Order of two Bloch levels at M in a hexagonal lattice with space group P6₃/mmc

A particle in the infinite continuum has H = −∇² + V, with

V = 0.5 C₁ + 0.3 C₂
C₁ = cos x + cos y + cos(x − y)
C₂ = [sin x − sin y − sin(x − y)] sin z

The coordinates are the phases bᵢ·r of the cell's reciprocal basis, so ∇² = ∂x² + ∂x∂y + ∂y² + 1.5∂z², with energies in units of ħ²b₁²/2m. Reciprocal vectors G = (h, j, l) have integer entries, and |G|² = h² + hj + j² + 1.5l².

At Bloch vector k = (1/2, 0, 0), sector A is even under (x, y, z) → (x, y, −z + π), and odd under (−x, −x + y, z + π) and (−x, −y, −z). Sector B is even under (−x, −x + y, z + π), (x, y, −z + π) and (x, x − y, −z + π). Bound their lowest levels, E_A and E_B, and Δ = E_B − E_A.

Bounds are rounded outwards (lower ones down, upper ones up). Percentages, and bounds on Δ for this V, come from the printed numbers.

Term by term V ≥ −(0.5×3 + 0.3×3) = −2.4, and subdividing the cell proves V ≥ v = −1.53.

Sector A has symmetrized waves of kinetic energy 0.25, 1.75, 1.75, …, of which 13 are needed.

function | kinetic energy t | mean square
f₁ = sin(x/2) | 0.25 | 1/2
f₂ = sin(3x/2 − y) + sin(x/2 + y) | 1.75 | 1
f₃ = cos(x/2) sin z | 1.75 | 1/4
f₄ = sin(3x/2) | 2.25 | 1/2
f₅ = cos(x/2 − y) sin z | 2.25 | 1/4
f₆ = cos(3x/2 − y) sin z + cos(x/2 + y) sin z | 3.25 | 1/2
f₇ = sin(3x/2 − 2y) − sin(x/2 − 2y) | 3.25 | 1
f₈ = cos(3x/2) sin z | 3.75 | 1/4
f₉ = sin(5x/2 − y) + sin(3x/2 + y) | 4.75 | 1
f₁₀ = cos(3x/2 − 2y) sin z + cos(x/2 − 2y) sin z | 4.75 | 1/2
f₁₁ = sin(5x/2 − 2y) + sin(x/2 + 2y) | 5.25 | 1
f₁₂ = cos(5x/2 − y) sin z + cos(3x/2 + y) sin z | 6.25 | 1/2
f₁₃ = cos(5x/2 − 2y) sin z + cos(x/2 + 2y) sin z | 6.75 | 1/2

C₁f₁ = −(1/2) f₁ + (1/2) f₂ + (1/2) f₄
C₂f₁ = (1/2) f₃ − f₅ + (1/2) f₆ − (1/2) f₈
Vf₁ = −0.25 f₁ + 0.25 f₂ + 0.15 f₃ + 0.25 f₄ − 0.3 f₅ + 0.15 f₆ − 0.15 f₈
C₁f₂ = f₁ + f₄ + (1/2) f₇ + (1/2) f₉ + (1/2) f₁₁
C₂f₂ = −f₃ + f₅ + f₈ − (1/2) f₁₀ − (1/2) f₁₂ + (1/2) f₁₃
Vf₂ = 0.5 f₁ − 0.3 f₃ + 0.5 f₄ + 0.3 f₅ + 0.25 f₇ + 0.3 f₈ + 0.25 f₉ − 0.15 f₁₀ + 0.25 f₁₁ − 0.15 f₁₂ + 0.15 f₁₃

So f₁ has energy θ = 0.25 − 0.25 = 0, and squared couplings (after normalization) w₂ = 0.25²×2 = 0.125, w₃ = 0.15²/2 = 0.01125, w₄ = 0.25² = 0.0625, w₅ = 0.3²/2 = 0.045, w₆ = 0.15² = 0.0225 and w₈ = 0.15²/2 = 0.01125. Orthogonal to f₁ and f₂, H ≥ t + v ≥ 1.75 − 1.53 = 0.22. So E = −0.223 is a lower bound if the Schur complement of H − E on f₁ and f₂ is nonnegative. Each other function lowers that by at most the product of its couplings over t + v − E, which leaves 1/2 × [[a, b], [b, c]], with
a = 0.223 − 0.01125/0.443 − 0.1075/0.943 − 0.0225/1.943 − 0.01125/2.443 ≥ 0.0674
c = 3.946 − 0.045/0.443 − 0.295/0.943 − 0.125/1.943 − 0.045/2.443 − 0.1475/3.443 − 0.125/3.943 − 0.0225/4.943 − 0.0225/5.443 ≥ 3.3656
|b| = |0.5 + 0.0225/0.443 − 0.08/0.943 + 0.0225/2.443| ≤ 0.4752
As a > 0 and ac ≥ b², E_A ≥ −0.223. From above, f₁ + u f₂ has energy (u + 3.5 u²)/(1 + 2 u²), and u = −0.14 gives E_A ≤ −0.068.

Sector B starts at t = 0.25, 0.75, 1.75, …, of which nine are needed.

function | t | mean square
g₁ = cos(x/2) | 0.25 | 1/2
g₂ = cos(x/2 − y) | 0.75 | 1/2
g₃ = cos(3x/2 − y) + cos(x/2 + y) | 1.75 | 1
g₄ = sin(x/2) sin z | 1.75 | 1/4
g₅ = cos(3x/2) | 2.25 | 1/2
g₆ = sin(3x/2 − y) sin z + sin(x/2 + y) sin z | 3.25 | 1/2
g₇ = cos(3x/2 − 2y) + cos(x/2 − 2y) | 3.25 | 1
g₈ = sin(3x/2) sin z | 3.75 | 1/4
g₉ = sin(3x/2 − 2y) sin z − sin(x/2 − 2y) sin z | 4.75 | 1/2

C₁g₁ = (1/2) g₁ + g₂ + (1/2) g₃ + (1/2) g₅
C₂g₁ = (1/2) g₄ − (1/2) g₆ + (1/2) g₈
Vg₁ = 0.25 g₁ + 0.5 g₂ + 0.25 g₃ + 0.15 g₄ + 0.25 g₅ − 0.15 g₆ + 0.15 g₈
C₁g₂ = g₁ + (1/2) g₃ + (1/2) g₇
C₂g₂ = −g₄ + (1/2) g₆ − (1/2) g₉
Vg₂ = 0.5 g₁ + 0.25 g₃ − 0.3 g₄ + 0.15 g₆ + 0.25 g₇ − 0.15 g₉

Here θ = 0.25 + 0.25 = 0.5, and w₂ = 0.5² = 0.25, w₃ = 0.25²×2 = 0.125, w₄ = 0.15²/2 = 0.01125, w₅ = 0.25² = 0.0625, w₆ = 0.15² = 0.0225 and w₈ = 0.15²/2 = 0.01125. Keeping g₁ and g₂, with E = −0.14 below 1.75 − 1.53:
a = 0.64 − 0.13625/0.36 − 0.0625/0.86 − 0.0225/1.86 − 0.01125/2.36 ≥ 0.171
c = 0.89 − 0.17/0.36 − 0.1475/1.86 − 0.0225/3.36 ≥ 0.331
|b| = |0.5 − 0.1025/0.36 + 0.0225/1.86| ≤ 0.228
As a > 0 and ac ≥ b², E_B ≥ −0.14. From above, g₁ + u g₂ has energy (0.5 + u + 0.75 u²)/(1 + u²), and u = −0.78 gives E_B ≤ 0.11.

So far −0.072 ≤ Δ ≤ 0.333, which leaves the order open. Now let P project on a sector's n functions of least kinetic energy, listed above or not. Ritz's upper bound ignores the rest. Schur's lower bound keeps the couplings to them, but lowers V to −1.53 among them. Aronszajn's lowers W = V + 1.53 ≥ 0 to WP(PWP)⁻¹PW, and also bounds the second level, which Temple's inequality needs.

sector | n | Ritz (upper) | Schur | Aronszajn | Temple | (upper − best lower)/splitting | time
A | 1 | 0.00 | −0.36 | −0.30 | −1.27 | 195% | 5 ms
A | 3 | −0.07 | −0.22 | −0.20 | −0.28 | 85% | 4 ms
A | 7 | −0.131 | −0.148 | −0.146 | −0.161 | 9.8% | 5 ms
A | 18 | −0.141385 | −0.141471 | −0.141469 | −0.141854 | 0.055% | 6 ms
A | 42 | −0.14145961 | −0.14145979 | −0.14145979 | −0.14146137 | 0.00012% | 9 ms
B | 1 | 0.50 | −0.98 | −0.83 | no bound | 867% | 5 ms
B | 4 | 0.08 | −0.06 | −0.04 | −0.19 | 78% | 5 ms
B | 10 | 0.0133 | 0.0117 | 0.0118 | 0.0036 | 0.98% | 6 ms
B | 24 | 0.012053 | 0.012021 | 0.012022 | 0.011678 | 0.020% | 6 ms
B | 57 | 0.01202521 | 0.01202518 | 0.01202518 | 0.01202485 | 2.0×10⁻⁵% | 11 ms

Hence 0.15348479 ≤ Δ ≤ 0.15348500, and A is lower. Among all the levels at this k (uncertified), E_A is band 1 and E_B is band 2.

First-order perturbation theory gives Δ = 0.5. Second order gives 0 − 0.13625/1.5 − 0.1075/2 − 0.0225/3 − 0.01125/3.5 ≈ −0.1553 for A, which is provably too low, by about 9.0% of |Δ|. For B it gives 0.5 − 0.25/0.5 − 0.13625/1.5 − 0.0625/2 − 0.0225/3 − 0.01125/3.5 ≈ −0.1328, which is provably too low, by about 94% of |Δ|.

With λV in place of V, the two unrounded second-order sums predict Δ ≈ 0.5 λ − 0.4775 λ².

λ | predicted | certified Δ
−1 | −0.978 | [−0.731, −0.730]
0.25 | 0.0952 | [0.0946, 0.0947]
0.5 | 0.131 | [0.138, 0.139]
1 | 0.0225 | [0.153, 0.154]
2 | −0.910 | [0.112, 0.113]
4 | −5.64 | [0.0387, 0.0388]